Weighted clusters for a compass-type model on the doubly decorated triangular lattice, K = (−1, −1)

Spins 1/2 with Pauli matrices σ = (X, Y, Z) sit on the infinite triangular lattice with two extra sites in a row on every bond. Its 2D cell has seven sites (A, B1 to B6), and B5(−1,1) is B5 shifted by (−1,1) cells. Each cell's nine bonds form two symmetry classes:
class 1, K₁ = −1: x-bonds A–B2, A–B5, A–B6; y-bonds A–B1, A–B3, A–B4 (making six-arm stars)
class 2, K₂ = −1: z-bonds B1–B5(−1,1), B2–B3(−1,0), B4–B6(0,−1) (making dimers)
H = Σ K σᵞᵢσᵞⱼ counts each bond once. Here γ is the bond's own axis. Bound the ground-state energy per site, e.

Bounds are rounded outwards (lower ones down, upper ones up). Gaps and percentages come from the printed numbers.

Let k₁, k₂ be the means of ⟨σᵞσᵞ⟩ over each class. Then e = −(6/7)k₁ − (3/7)k₂. A symmetry that permutes the bonds' axes permutes X, Y and Z with them, by a rotation that includes time reversal if the permutation is odd. A site's half of its bonds splits by axis into anticommuting sums, with norms (1.5, 1.5) at A and (0.5, 0.5) at B1. Their squares add, so e ≥ −(1/7)√(1.5² + 1.5²) − (6/7)√(0.5² + 0.5²) ≥ −0.9092.

Any state bounds e from above. These repeat a unit along the given cell vectors, perhaps with commuting or disjoint gates on top, so that interval arithmetic can evaluate them on the infinite lattice.
optimized unit | repeated by | e ≤
seven unentangled spins | (1,0) (0,1) | −0.6428
seven spins with 9 commuting gates exp(−iθSᶻSᶻ), one a bond, in local axes | (1,0) (0,1) | −0.7423
one 15-site and one 13-site cluster | (2,−2) (1,1) | −0.7460
one 15-site and one 13-site cluster joined by four 4-site and two 2-site gates | (2,−2) (1,1) | −0.7617

For Anderson's cluster bound, spread one cell's total couplings, −6 for k₁ and −3 for k₂, over the matching terms in a cluster, to make an operator W. Averaged over its symmetry copies, ⟨W⟩ = 7e in the ground state, so e ≥ λ/7 for its lowest eigenvalue λ. The weights can be tuned, and other terms added with weights that cancel over equivalent places, since neither changes that average. These are six of 45 clusters tried with tuned weights, each the best trade-off of bound and simplicity in its size range, except III, picked as a weaker contrast:
I, B1 with its two neighbours and two further sites: B1, A, B5(−1,1), B5, B1(1,−1)
II, B1 with its two neighbours and four further sites: B1, A, B5(−1,1), B2, B6, B3(−1,0), B4(0,1)
III, a class-1 bond with three of its six neighbours and two further sites: A, B2, B3(−1,0), B5, B6, B4(0,1), B1(1,−1)
IV, a 9-site ring: A, B2, B3(−1,0), A(−1,0), B5(−1,0), B1(0,−1), A(0,−1), B6(0,−1), B4
V, a class-1 bond with five of its six neighbours and four further sites: A, B2, B3(−1,0), B1, B4, B5, B6, B6(0,−1), B5(−1,1), B4(0,1), B1(1,−1)
VI, A with its six neighbours and six further sites: A, B1, B2, B3, B4, B5, B6, B2(1,0), B3(−1,0), B4(0,1), B6(0,−1), B1(1,−1), B5(−1,1)

The table has certified lower bounds on e, with the number of free weights in brackets. The gap is from a row's best bound to the best trial state's energy, relative to that energy's magnitude, 0.7617.
cluster | sites | bonds by class | equal weights | tuned weights | added pair terms | added four-site terms | gap | seconds
I | 5 | 2+2 | −0.8572 | none free | −0.8572 (1) | none free | 13% | <0.1
II | 7 | 3+3 | −0.8513 | −0.8383 (2) | −0.8383 (15) | −0.8229 (65) | 8.0% | 0.5
III | 7 | 3+3 | −0.9584 | none free | −0.9584 (1) | none free | 26% | 0.2
IV | 9 | 6+3 | −0.8102 | none free | none free | none free | 6.4% | 0.2
V | 11 | 5+5 | −0.8140 | −0.8056 (4) | −0.8052 (62) | not run | 5.7% | 4
VI | 13 | 6+6 | −0.7941 | none free | −0.7941 (1) | not run | 4.3% | 5
The 5 sites of I beat the 7 of III by 0.1012.

Number the sites of VI from 1 to 13. Equal weights put −1 for k₁ on 1–2, 1–3, 1–4, 1–5, 1–6, 1–7; −0.5 for k₂ on 2–13, 3–9, 4–8, 5–11, 6–12, 7–10. Interval Cholesky factorization proves W ≥ −5.5582, so e ≥ −0.7941.

So −0.7941 ≤ e ≤ −0.7617, which is 0.1189 to 0.1513 below the unentangled state's −0.6428. Diagonalizing 14 sites with periods (1,0) (1,−2) gives an uncertified −0.7667.
uncertified mean | optimum of cluster VI | best trial state | difference × coefficient in e
k₁ | 0.5723 | 0.5706 | 0.0015
k₂ | 0.7081 | 0.6362 | 0.0308
The last column adds up to 0.0323, which differs from cluster VI's gap of 0.0324 owing to rounding.

Retuning cluster V, without added terms, at other values of K₂ gives these bounds, beside its uncertified means:
K₂ | e ≥ | k₁ | k₂
−1.75 | −1.0516 | 0.52 | 0.81
−1.5 | −0.9662 | 0.54 | 0.78
−1.25 | −0.8839 | 0.56 | 0.75
−0.75 | −0.7331 | 0.61 | 0.64
−0.5 | −0.6696 | 0.65 | 0.53
0 | −0.6061 | 0.71 | −0.0003
Used as a trial state at another K₂, the original ground state has energy e + ((3/7)k₂)(K₂ + 1), which can't be below that row's bound. Since e ≤ −0.7617, K₂ = −0.5 gives k₂ ≥ (−0.6696 + 0.7617)/(3/14) ≥ 0.429 and K₂ = −1.75 gives k₂ ≤ (−1.0516 + 0.7617)/(−9/28) ≤ 0.902.